Building a superpotential for a power plus a logarithm, one function at a time

In the continuum in three dimensions, H = −∇² + V(r) (ħ = 1, mass ½), with V(r) = r² − 0.2 ln r. Bound the lowest level E with ℓ = 0 and with ℓ = 1 by factorizing H. Errors are relative to the kinetic energy.

Bounds are rounded outwards (lower ones down, upper ones up). Errors come from the printed numbers, unless stated otherwise; those marked "under" are worst cases, rounded up.

For ℓ = 0 and any φ(r), let A = d/dr − 1/r + φ. On reduced radial functions H = A†A + L, where L = V + φ′ + 2φ/r − φ², so E ≥ inf L (Barta), as A†A ≥ 0. If the solution of Au = 0 has a finite norm and energy, it gives the upper bound ⟨L⟩. Maximizing inf L is a convex problem. Of 33 candidate terms, each step adds the one that does best and can be rounded and proved in interval arithmetic, with near ties going to the shorter formula. A few of the others, picked by rank, are compared with it, using unrounded and uncertified optima. The tables give each step's bounds, L at a few radii, and the time to round and prove the lower bound. Errors are measured from the middle of the node count's interval.

1. Alone, r leaves an error of 2.6%. Using r/√(25 + r²) instead would make it 2.5 times as large, and using r/(25 + r²) instead would make it 4.0 times as large. With φ = 0.97r, L = 2.91 + 0.0591r² − 0.2 ln r ≥ 2.957, tightest at r ≈ 1.3. Here u = r exp(−0.485r²).
2. Adding r/√(0.25 + r²) removes 85% of the error. That gain would be 94% as large with r e^(−2r), under 1% with e^(−2r) and under 1% with a constant. With φ = r − 0.05r/√(0.25 + r²), L = 3 − 0.2 ln r − 0.15/√(0.25 + r²) + 0.1r²/√(0.25 + r²) − 0.0025r²/(0.25 + r²) + 0.05r²/(0.25 + r²)^(3/2) ≥ 2.989, tightest at r ≈ 1.0. Here u = r exp(0.05√(0.25 + r²) − 0.5r²).
3. Adding r/√(25 + r²) removes 70% of the error. That gain would be 98% as large with r/(25 + r²), under 1% with e^(−2r) and under 1% with a constant. With φ = r − 0.0555r/√(0.25 + r²) + 0.0274r/√(25 + r²), φ′ = 1 − 0.111/(1 + 4r²)^(3/2) + 0.685/(25 + r²)^(3/2) and L ≥ 2.9928, tightest at r ≈ 0.64 and 1.6.
4. Adding r/(0.04 + r²) removes 37% of the error. That gain would be 82% as large with r/√(0.04 + r²). With φ = r − 0.051r/√(0.25 + r²) + 0.016r/√(25 + r²) − 0.0027r/(0.04 + r²), φ′ = 1 − 0.102/(1 + 4r²)^(3/2) + 0.4/(25 + r²)^(3/2) + 0.0675(1 + 5r)(5r − 1)/(1 + 25r²)² and L ≥ 2.9934, tightest at r ≈ 0.44 and 1.4.
5. Adding r e^(−0.5r) removes 91% of the error. That gain would be 99.6% as large with r/(4 + r²). With φ = 0.986r − 0.0412r/√(0.25 + r²) + 0.1121r/√(25 + r²) − 0.003496r/(0.04 + r²) − 0.02133r e^(−0.5r), φ′ = 0.986 − 0.0824/(1 + 4r²)^(3/2) + 2.8025/(25 + r²)^(3/2) + 0.0874(1 + 5r)(5r − 1)/(1 + 25r²)² + 0.010665(r − 2)e^(−0.5r) and L ≥ 2.994339, tightest at r ≈ 0.18, 0.57 and 1.2.

A validated node count gives 2.99443500 < E < 2.99443501, with a kinetic energy near 1.45.
step | lower | error | upper | error | L(0.2) | L(0.65) | L(1.1) | L(1.7) | L(3) | time
1 | 2.957 | 2.6% | 2.99470 | 0.018% | 3.234 | 3.021 | 2.962 | 2.975 | 3.222 | 5 ms
2 | 2.989 | 0.37% | 2.9944434 | 0.00058% | 3.0632 | 2.9915 | 2.9892 | 2.9960 | 3.0404 | 30 ms
3 | 2.9928 | 0.11% | 2.9944379 | 0.00020% | 3.0508 | 2.9928 | 2.9932 | 2.9928 | 2.9984 | 70 ms
4 | 2.9934 | 0.071% | 2.99443531 | 0.000021% | 3.0023 | 2.9943 | 2.9940 | 2.9940 | 3.0095 | 80 ms
5 | 2.994339 | 0.0066% | 2.994435016 | under 2×10⁻⁶% | 2.994522 | 2.994359 | 2.994348 | 2.994381 | 2.99666 | 0.2 s

Refitting without one term multiplies the final unrounded error by 100 (r), 26 (r/√(0.25 + r²)), 19 (r/√(25 + r²)), 17 (r/(0.04 + r²)) and 11 (r e^(−0.5r)). At step 5 the dual optimum (uncertified), the lowest-energy distribution that these terms can't rule out, puts probabilities 0.017, 0.264, 0.580 and 0.139 at r ≈ 0.179, 0.571, 1.21 and 2.10. Its ⟨r⟩ ≈ 1.15 and ⟨V⟩ ≈ 1.54 compare with the true 1.15 and 1.54.

For ℓ = 1, L = V + φ′ + 4φ/r − φ².

1. Alone, r leaves an error of 0.88%. Using r/√(25 + r²) instead would make it 5.2 times as large, and using r/(25 + r²) instead would make it 9.4 times as large. With φ = 0.98r, L = 4.9 + 0.0396r² − 0.2 ln r ≥ 4.907, tightest at r ≈ 1.6. Here u = r² exp(−0.49r²).
2. Adding r e^(−r) removes 95% of the error. That gain would be 99% as large with r/(1 + r²). With φ = 0.992r − 0.0642r e^(−r), L = 4.96 + 0.015936r² − 0.2 ln r − 0.321e^(−r) + 0.0642r e^(−r) + 0.1273728r²e^(−r) − 0.00412164r²e^(−2r) ≥ 4.9275, tightest at r ≈ 1.1 and 2.2. Here u = r² exp(−0.496r² − 0.0642e^(−r) − 0.0642r e^(−r)).
3. Adding r/√(0.25 + r²) removes 65% of the error. That gain would be 70% as large with r e^(−4r²). With φ = 0.999r − 0.019r e^(−r) − 0.02727r/√(0.25 + r²), φ′ = 0.999 + 0.019(r − 1)e^(−r) − 0.05454/(1 + 4r²)^(3/2) and L ≥ 4.92821, tightest at r ≈ 0.87 and 1.9.

A validated node count gives 4.92858977 < E < 4.92858978, with a kinetic energy near 2.45.
step | lower | error | upper | error | L(0.5) | L(1) | L(1.5) | L(2) | L(3) | time
1 | 4.907 | 0.88% | 4.928685 | 0.0039% | 5.049 | 4.940 | 4.908 | 4.920 | 5.037 | 3 ms
2 | 4.9275 | 0.044% | 4.92859055 | 0.000032% | 4.9463 | 4.9278 | 4.9281 | 4.9277 | 4.9343 | 20 ms
3 | 4.92821 | 0.016% | 4.92858990 | 5.1×10⁻⁶% | 4.93312 | 4.92831 | 4.92841 | 4.92823 | 4.93263 | 60 ms

At step 3 the dual optimum (uncertified), the lowest-energy distribution that these terms can't rule out, puts probabilities 0.323 and 0.677 at r ≈ 0.851 and 1.85. Its ⟨r⟩ ≈ 1.53 and ⟨V⟩ ≈ 2.48 compare with the true 1.52 and 2.48.

These factorizations alone put the excitation energy between 1.93377 and 1.93426.